Sobolev-type inequalities for a linear-plus-cubic potential in three dimensions

(a) A particle in three dimensions has H = −∇² + V with V = r³/4 + r/4 (ħ²/2m = 1). E₀ is its lowest energy. Bound E₀ from below by integrals over the classically allowed region.
(b) As in (a), with V = r³ + r/4.
(c) As in (a), with V = 2r³ + r/4.

Bounds are rounded outwards (lower ones down, upper ones up), and integrals are rounded up. Gaps and percentages come from the rounded numbers as printed.

(a) The ground state has no node, so work among radial states. Here ∇²ψ = ψ″ + 2ψ′/r, with weight r².

On the line, a well −v binds with energy at most κ², where κ^(2p − 1) = Cₚ∫vᵖ, C₁ = 1/2, C₂ = 3/16 and C₃ = 5/36 (Keller's sharp form of Sobolev's inequality). In the variable ln r, H ≥ μ says that the well r²(μ − V) binds with κ ≤ 1/2. V increases, so for μ = V(R) it is enough that Cₚ∫r^(2p − 1)(μ − V)ᵖ dr over (0, R) is at most (1/2)^(2p − 1).

With r = Rs, μ − V = a(1 − s³) + b(1 − s), where a = R³/4 and b = R/4. Let Iₚ = ∫r^(2p − 1)(μ − V)ᵖ over (0, R).

I₁ = R²(3a/10 + b/6) = 3R⁵/40 + R³/24. At R = 1.6, with each term rounded up, that is at most 0.7865 + 0.1707 = 0.9572, within the allowed 1, so E₀ ≥ (1/4)·1.6³ + (1/4)·1.6 = 178/125 = 1.424.

I₂ = R⁴(9a²/140 + 9ab/140 + b²/60) = 9R¹⁰/2240 + 9R⁸/2240 + R⁶/960. At R = 1.6, with each term rounded up, that is at most 0.4418 + 0.1726 + 0.0175 = 0.6319, within the allowed 2/3, so E₀ ≥ (1/4)·1.6³ + (1/4)·1.6 = 178/125 = 1.424.

I₃ = R⁶(a³/60 + 131a²b/5460 + 109ab²/9240 + b³/504) = R¹⁵/3840 + 131R¹³/349440 + 109R¹¹/591360 + R⁹/32256. At R = 1.5, with each term rounded up, that is at most 0.1141 + 0.073 + 0.016 + 0.0012 = 0.2043, within the allowed 9/40, so E₀ ≥ (1/4)·1.5³ + (1/4)·1.5 = 39/32 > 1.2187.

Upper bound. The mean energy of any trial state is at least E₀. The state ψ = e^(−a²r²/2) has ⟨rⁿ⁺²⟩/⟨rⁿ⟩ = (n + 3)/(2a²) and ⟨r⟩ = 2/(√π·a), and kinetic energy 3a²/2. So ⟨H⟩ = 3a²/2 + 1/(√π·a³) + 1/(2√π·a), which has a minimum near a = 0.915, and a = 9/10 gives E₀ ≤ 243/200 + 1000/(729√π) + 5/(9√π) < 2.3024.

So 1.4240 ≤ E₀ ≤ 2.3024, a gap of 38% of the zero-point energy. Numerically (uncertified) E₀ ≈ 2.29663. On the same scale the lower bounds 1.4240, 1.4240 and 1.2187 miss it by 38%, 38% and 47%, and the upper by 0.25%.

(b) With r = Rs, μ − V = a(1 − s³) + b(1 − s), where a = R³ and b = R/4.

I₁ = R²(3a/10 + b/6) = 3R⁵/10 + R³/24. At R = 1.25, with each term rounded up, that is at most 0.9156 + 0.0814 = 0.997, within the allowed 1, so E₀ ≥ 1.25³ + (1/4)·1.25 = 145/64 > 2.265.

I₂ = R⁴(9a²/140 + 9ab/140 + b²/60) = 9R¹⁰/140 + 9R⁸/560 + R⁶/960. At R = 1.24, with each term rounded up, that is at most 0.5525 + 0.0899 + 0.0038 = 0.6462, within the allowed 2/3, so E₀ ≥ 1.24³ + (1/4)·1.24 > 2.216.

I₃ = R⁶(a³/60 + 131a²b/5460 + 109ab²/9240 + b³/504) = R¹⁵/60 + 131R¹³/21840 + 109R¹¹/147840 + R⁹/32256. At R = 1.15, with each term rounded up, that is at most 0.1357 + 0.037 + 0.0035 + 0.0002 = 0.1764, within the allowed 9/40, so E₀ ≥ 1.15³ + (1/4)·1.15 = 14467/8000 > 1.808.

Upper bound. The state ψ = e^(−a²r²/2) has ⟨rⁿ⁺²⟩/⟨rⁿ⟩ = (n + 3)/(2a²) and ⟨r⟩ = 2/(√π·a), and kinetic energy 3a²/2. So ⟨H⟩ = 3a²/2 + 4/(√π·a³) + 1/(2√π·a), which has a minimum near a = 1.19, and a = 6/5 gives E₀ ≤ 54/25 + 125/(54√π) + 5/(12√π) < 3.702.

So 2.265 ≤ E₀ ≤ 3.702, a gap of 39% of the zero-point energy. Numerically (uncertified) E₀ ≈ 3.6911. On the same scale the lower bounds 2.265, 2.216 and 1.808 miss it by 39%, 40% and 51%, and the upper by 0.30%.

(c) With r = Rs, μ − V = a(1 − s³) + b(1 − s), where a = 2R³ and b = R/4.

I₁ = R²(3a/10 + b/6) = 3R⁵/5 + R³/24. At R = 1.09, with each term rounded up, that is at most 0.9232 + 0.054 = 0.9772, within the allowed 1, so E₀ ≥ 2·1.09³ + (1/4)·1.09 > 2.862.

I₂ = R⁴(9a²/140 + 9ab/140 + b²/60) = 9R¹⁰/35 + 9R⁸/280 + R⁶/960. At R = 1.08, with each term rounded up, that is at most 0.5552 + 0.0595 + 0.0017 = 0.6164, within the allowed 2/3, so E₀ ≥ 2·1.08³ + (1/4)·1.08 > 2.789.

I₃ = R⁶(a³/60 + 131a²b/5460 + 109ab²/9240 + b³/504) = 2R¹⁵/15 + 131R¹³/5460 + 109R¹¹/73920 + R⁹/32256. At R = 1, with each term rounded up, that is at most 0.1334 + 0.024 + 0.0015 + 0.0001 = 0.159, within the allowed 9/40, so E₀ ≥ 2 + 1/4 = 9/4 = 2.25.

Upper bound. The state ψ = e^(−a²r²/2) has ⟨rⁿ⁺²⟩/⟨rⁿ⟩ = (n + 3)/(2a²) and ⟨r⟩ = 2/(√π·a), and kinetic energy 3a²/2. So ⟨H⟩ = 3a²/2 + 8/(√π·a³) + 1/(2√π·a), which has a minimum near a = 1.36, and a = 4/3 gives E₀ ≤ 8/3 + 27/(8√π) + 3/(8√π) = 8/3 + 15/(4√π) < 4.783.

So 2.862 ≤ E₀ ≤ 4.783, a gap of 40% of the zero-point energy. Numerically (uncertified) E₀ ≈ 4.7629. On the same scale the lower bounds 2.862, 2.789 and 2.250 miss it by 40%, 41% and 53%, and the upper by 0.42%.